Delsarte–Yudin and Cohn–Woo three-point bounds for 17 particles on the sphere S² with the inverse-cube repulsion 1/r³

N = 17 classical particles lie on the unit sphere in ℝ³, and r is the chord between two. The energy E sums 1/r³ over all 136 pairs, and E₀ is its minimum.

Bounds are rounded outwards (lower ones down, upper ones up). The percentages that pairs and triples leave or close come from the printed bounds.

With t = x·y = 1 − r²/2, a pair has f(t) = 1/(2 − 2t)^(3/2). The zonal polynomials of S² are P₁ = t, P₂ = (3t² − 1)/2, P₃ = (5t³ − 3t)/2, P₄ = (35t⁴ − 30t² + 3)/8, P₅ = (63t⁵ − 70t³ + 15t)/8, P₆ = (231t⁶ − 315t⁴ + 105t² − 5)/16, P₇ = (429t⁷ − 693t⁵ + 315t³ − 35t)/16, … By the addition theorem, each structure factor S_k = 1 + (2/17) Σ_pairs P_k(t) is a sum of squares. For h = Σ c_k P_k,
E = 144.5 c₀ − 8.5 h(1) + Σ_pairs (f − h) + 8.5 Σ_(k≥1) c_k S_k,
so E₀ ≥ 144.5 c₀ − 8.5 h(1) if h ≤ f and c₁, c₂, … ≥ 0.

Where should h touch f? The uniform moments are ⟨t^j⟩ = 0, 1/3, 0, 1/5, 0, 1/7, 0, … If S₁ to S_m vanished, a particle's 16 partners would have Σ t^j = 17⟨t^j⟩ − 1 = −1, 14/3, −1, 12/5, −1, 10/7, −1, … up to j = m. Rule m, the Gauss or Radau quadrature for these sums, puts w partners at each root t of a polynomial. As f's derivatives are nonnegative, its Hermite interpolant there is an h ≤ f. Each has c_k ≥ 0, and proves E₀ ≥ 8.5 Σ w f. The last column is the rule's own 1 + Σ w P_(m+1)(t), which no real configuration can make negative. All entries are calculated from the unrounded t and w.
m | polynomial | t (w) | f(t) | lower bound | S_(m+1)
1 | 16t + 1 | −1/16 (16) | 0.3228 | 43.9 | −6.9
2 | (t + 1)(45t − 11) | −1 (3.95), 0.244 (12.05) | 0.1250, 0.5383 | 59.3 | −6.9
3 | 39t² + 6t − 11 | −0.614 (7.78), 0.460 (8.22) | 0.1725, 0.8902 | 73.5 | −4.1
4 | (t + 1)(55t² − 10t − 11) | −1 (1.68), −0.365 (7.84), 0.547 (6.48) | 0.1250, 0.2216, 1.161 | 80.46 | −3.2
5 | 40t³ + 15t² − 18t − 3 | −0.814 (3.91), −0.155 (6.68), 0.594 (5.41) | 0.1447, 0.2849, 1.369 | 83.96 | −0.70
6 | (t + 1)(175t³ + 45t² − 75t − 9) | −1 (0.53), −0.742 (3.92), −0.116 (6.28), 3/5 (5.27) | 0.1250, 0.1538, 0.3001, 1.398 | 84.31 | 3.6
At m = 7, 35t⁴ + 140t³ + 30t² − 60t − 9 has a root outside (−1, 1). Rule 6 has S₈ = 4.5, S₉ = −2.5, S₁₀ = 0.65, S₁₁ = 0.44, S₁₂ = 0.89. Imposing S_k ≥ 0 up to k = 22 gives 84.474.

For an explicit h of degree 6, round the nodes to −1, −0.7, −0.7, −0.1, −0.1, 0.6, 0.6 (doubled where h is tangent). Calculated unrounded and shown to 4 decimals, f's divided differences are
order 0: 0.125, 0.1595, 0.1595, 0.3065, 0.3065, 1.3975, 1.3975
order 1: 0.115, 0.1407, 0.2449, 0.4179, 1.5587, 5.2408
order 2: 0.0857, 0.1736, 0.2883, 1.6297, 5.2601
order 3: 0.0977, 0.1911, 1.0319, 5.1863
order 4: 0.1039, 0.6467, 3.1957
order 5: 0.3393, 1.9608
order 6: 1.0134
h = 0.125 + 0.115(t + 1) + 0.0857(t + 1)(t + 0.7) + 0.0977(t + 1)(t + 0.7)² + 0.1039(t + 1)(t + 0.7)²(t + 0.1) + 0.3393(t + 1)(t + 0.7)²(t + 0.1)² + 1.0134(t + 1)(t + 0.7)²(t + 0.1)²(t − 0.6)
= 0.3517 + 0.4894t + 0.4201t² + 0.6216t³ + 1.817t⁴ + 2.3662t⁵ + 1.0134t⁶
= 0.9999 + 1.8764 P₁ + 1.8009 P₂ + 1.3003 P₃ + 0.7312 P₄ + 0.3005 P₅ + 0.0702 P₆.
Here f − h = (t + 1)(t + 0.7)²(t + 0.1)²(t − 0.6)² f⁽⁷⁾(ξ)/5040 ≥ 0, h(1) = 7.079 and E₀ ≥ 84.3.

Could real particles follow rule 6? Call its shells A, B, C, D. The polynomials ℓ_a = Σ ℓ_ak P_k that are 1 on shell a and 0 on the others are −0.0938 − 0.4688 P₁ − 0.4688 P₂ − 1.0938 P₃, 0.4723 + 0.213 P₁ + 1.5837 P₂ + 1.843 P₃, 0.1626 − 0.7487 P₁ − 1.921 P₂ − 1.0097 P₃, 0.4588 + 1.0045 P₁ + 0.8061 P₂ + 0.2604 P₃. Sums of their products would be uniform averages, so a pair in shell c, at t, would carry 17 Σ ℓ_ak ℓ_bk P_k(t)/n_k − ℓ_a(1)δ_bc − ℓ_b(1)δ_ac triangles with the other sides a and b, where n_k = 1, 3, 5, 7 counts harmonics. The table uses the unrounded t and ℓ, and takes each triangle on one of its sides.
ab on c | Gram determinant | count
AA on A | −4 | 0.996
AB on A | −3.033 | −1.928
AC on A | −1.245 | 1.649
AD on A | −0.16 | −1.186
BB on A | −2.2 | 3.814
BC on A | −0.735 | −3.615
BD on A | −0.02 | 5.646
CC on A | −0.053 | 7.344
CD on A | −0.235 | 0.904
DD on A | −1.44 | −0.094
BB on B | −1.465 | −1.086
BC on B | −0.24 | 1.713
BD on B | 0.2 | 1.773
CC on B | 0.404 | 2.4
CD on B | 0.18 | 2.659
DD on B | −0.804 | 0.072
CC on C | 0.957 | 1.514
CD on C | 0.629 | 1.65
DD on C | 0.183 | 1.886
DD on D | 0.352 | 1.979
The count is negative for AB on A, AD on A, BC on A, DD on A and BB on B. The count is positive, although a negative determinant forbids the triangle, for AA on A, AC on A, BB on A, BD on A, CC on A, CD on A, BC on B and DD on B.

For three distinct particles x, y, z let u = x·y, v = x·z, p = y·z − uv and q = (1 − u²)(1 − v²). The zonal polynomials of the azimuths about x become Q₀ = 1, Q₁ = p, Q₂ = 2p² − q, Q₃ = 4p³ − 3pq, Q₄ = 8p⁴ − 8p²q + q², Q₅ = 16p⁵ − 20p³q + 5pq², … Averaged over triples, M_k[i, j] = 15⟨u^i v^j Q_k⟩ + ⟨u^(i+j) (1 − u²)^k⟩ is positive semidefinite, by the same addition theorem, and the Gram determinant requires q ≥ p². A semidefinite program adds this up to total degree D, and interval arithmetic verifies its bound.
D | moments | nearest shells t (w) with w > 0.06, uncertified | lower bound | seconds
12 | 101 | …, −0.58 (0.5), −0.23 (3.9), 0.01 (2.8), 0.58 (2.2), 0.62 (3) | 84.572 | 0.8
14 | 146 | …, −0.25 (3.1), −0.02 (3.1), 0.34 (0.4), 0.58 (3.2), 0.64 (1.8) | 84.871 | 4.7
16 | 203 | …, −0.22 (3.1), −0.01 (2.8), 0.46 (0.8), 0.61 (3.9), 0.67 (0.6) | 84.961 | 20

The best of 1000 numerical descents has, numerically, the point group D5h, 3 kinds of site (10 + 5 + 2) and the Delaunay coordinations 5 (×12), 6 (×5). Its pairs lie at t = −1 (×1), −0.881 (×10), −0.809 (×5), −0.789 (×10), −0.614 (×10), −0.244 (×20), −0.185 (×10), −0.127 (×10), 0 (×10), 0.246 (×5), 0.309 (×5), 0.570 (×10), 0.614 (×10), 0.638 (×20), where f = 0.1250, 0.1370, 0.1453, 0.1477, 0.1724, 0.2549, 0.2742, 0.2956, 0.3536, 0.5396, 0.6155, 1.252, 1.475, 1.626 (at the unrounded t). Its verified energy gives 84.961 ≤ E₀ ≤ 85.333. Pairs alone leave 1.0% of the upper bound. Triples close 11.4% of that at D = 12, 46.2% at D = 14 and 56.7% at D = 16, leaving 0.44%.

At D = 14 the gain over pairs (uncertified) falls to 6% without M₁, 55% without M₂, 56% without M₃, 83% without M₄ and 76% without M₅. It stays above 95% without any one of q ≥ p² and M₀. These tests don't cover the other constraints. At D = 16, S₁ to S₁₀ are 0, 0.0010, 0.0013, 0.0019, 0.0020, 0.20, 4.0, 2.0, 0.20, 0.096 in the relaxed optimum (where 0 means under 10⁻⁴) and 0, 0.0015, 0, 0.0051, 0.11, 0.19, 3.8, 2.0, 0.0018, 0.85 in the trial. On the trial, the certificate's slack comes from penalized triangles (48%), M₄ (24%), M₂ (9%), M₀ (6%) and smaller terms (13%). No pair's slack can exceed the gap, so interval bounds on it show that a ground state has every r ≥ 0.52.